Temple and Lehmann bounds for the Haken exciton potential in the s wave

In the continuum in three dimensions, H = −½∇² + V(r) in atomic units, with V(r) = −(1 + 0.5(e^(−0.5r) + e^(−r)))/r. Bound the lowest level E with ℓ = 0, using N-term polynomials in r times r e^(−2r) or in r² times r e^(−r²) as reduced radial functions. Errors are relative to the binding energy.

Bounds are rounded outwards (lower ones down, upper ones up). Errors and the gap come from the printed numbers; errors marked "under" are worst cases, rounded up.

Temple's bound, E ≥ ⟨H⟩ − σ²/(ρ − ⟨H⟩) with σ² = ⟨H²⟩ − ⟨H⟩², follows from (H − E)(H − ρ) ≥ 0. It needs a ρ above ⟨H⟩ and no higher than the rest of this sector's spectrum. Interval arithmetic shows V ≥ −2/r. That Coulomb potential, a constant plus ½[−b/r] with b = 4, adds ½[−b²/(2n + 2)²] to that constant for n nodes. It therefore has its second level at ½[−(4/4)²] ≈ −0.5000, so take ρ = −0.5. For reference, node counting gives −1.43320314 < E < −1.43320312. The tables give the N-term Ritz upper bound, that state's variance and Temple bound, and Lehmann's lower bound. Brackets give errors from the middle of the node count's interval.

For u = r e^(−2r), Hu/u = 1/r − 2 − 0.5e^(−0.5r)/r − 0.5e^(−r)/r. ⟨1/r⟩ = 2, ⟨e^(−0.5r)/r⟩ = 128/81 ≈ 1.58024691 and ⟨e^(−r)/r⟩ = 1.28, so ⟨H⟩ ≈ −1.43012346. The square is 1/r² − 4/r + 4 − e^(−0.5r)/r² + 2e^(−0.5r)/r − 0.75e^(−r)/r² + 2e^(−r)/r + 0.5e^(−1.5r)/r² + 0.25e^(−2r)/r², so ⟨H²⟩ ≈ 8.00000000 − 8.00000000 + 4.00000000 − 7.11111111 + 3.16049383 − 4.80000000 + 2.56000000 + 2.90909091 + 1.33333333 ≈ 2.0518070 and σ² ≈ 0.0065539. Temple subtracts 0.0065539/0.93012 ≈ 0.007046.
With u normalized and ru added, the matrices of 1, H and H² are S ≈ [[1, 0.75], [0.75, 0.75]], H ≈ [[−1.43012, −1.10717], [−1.10717, −0.637711]] and G ≈ [[2.05181, 1.53487], [1.53487, 4.1625]]. From the unrounded entries, Ritz's equation is λ² + 0.26428947λ − 1.6736616 ≈ 0. Lehmann's bound, the best Temple bound in the span, is the root below ρ of det(G − ρH − λ(H − ρS)), here λ² − 8.5334024λ − 14.312145 ≈ 0.
N | Ritz | its σ² | its Temple bound | Lehmann
1 | −1.4301 (0.22%) | 0.00655 | −1.4372 (0.28%) | −1.4372 (0.28%)
2 | −1.43257 (0.044%) | 0.0122 | −1.446 (0.89%) | −1.4357 (0.17%)
3 | −1.4332009 (0.00016%) | 0.000129 | −1.43334 (0.0095%) | −1.433230 (0.0019%)
4 | −1.43320257 (0.000039%) | 0.0000283 | −1.433233 (0.0021%) | −1.4332070 (0.00027%)
6 | −1.433203127 (under 1×10⁻⁶%) | 1.60×10⁻⁷ | −1.43320330 (0.000012%) | −1.433203147 (under 2×10⁻⁶%)
At N = 6 (0.2 s), the Ritz state's innermost 1% of probability carries 87% of σ², and its outermost 1% carries 1%.

For u = r e^(−r²), Hu/u = −1/r + 3 − 2r² − 0.5e^(−0.5r)/r − 0.5e^(−r)/r. ⟨1/r⟩ = 2√2/√π ≈ 1.595769, ⟨r²⟩ = 3/4 = 0.75, ⟨e^(−0.5r)/r⟩ ≈ 1.181737 and ⟨e^(−r)/r⟩ ≈ 0.8965315, so ⟨H⟩ ≈ −1.13490. The square is 1/r² − 6/r + 9 + 4r − 12r² + 4r⁴ + e^(−0.5r)/r² − 3e^(−0.5r)/r + 2r e^(−0.5r) + 1.25e^(−r)/r² − 3e^(−r)/r + 2r e^(−r) + 0.5e^(−1.5r)/r² + 0.25e^(−2r)/r², so ⟨H²⟩ ≈ 4.00000 − 9.57461 + 9.00000 + 3.19154 − 9.00000 + 3.75000 + 3.31226 − 3.54521 + 1.01165 + 3.49619 − 2.68959 + 0.65898 + 1.20093 + 0.52316 ≈ 5.3353 and σ² ≈ 4.0473. Temple subtracts 4.0473/0.63490 ≈ 6.375.
Adding r²u gives S ≈ [[1, 0.75], [0.75, 0.9375]], H ≈ [[−1.1349, −0.840542], [−0.840542, −0.122108]] and G ≈ [[5.33528, 1.93146], [1.93146, 2.97118]]. From the unrounded entries, Ritz's equation is λ² − 0.199288λ − 1.51448 ≈ 0. Lehmann's is λ² + 2.77493λ − 26.5360 ≈ 0.
N | Ritz | its σ² | its Temple bound | Lehmann
1 | −1.1349 (21%) | 4.047 | −7.51 (424%) | −7.51 (424%)
2 | −1.135 (21%) | 4.095 | −7.59 (430%) | −6.73 (370%)
3 | −1.294 (9.7%) | 3.99 | −6.32 (341%) | −4.79 (234%)
4 | −1.303 (9.1%) | 4.20 | −6.54 (356%) | −4.67 (226%)
6 | −1.352 (5.7%) | 4.26 | −6.36 (344%) | −4.11 (187%)
8 | −1.375 (4.1%) | 4.24 | −6.23 (335%) | −3.86 (169%)
At N = 8 (2.1 s), the Ritz state's innermost 1% of probability carries 81% of σ², and its outermost 1% carries 1%.

With ρ = −0.5, the tables give at best −1.433203147 ≤ E ≤ −1.433203127, a gap of 1.4×10⁻⁶%.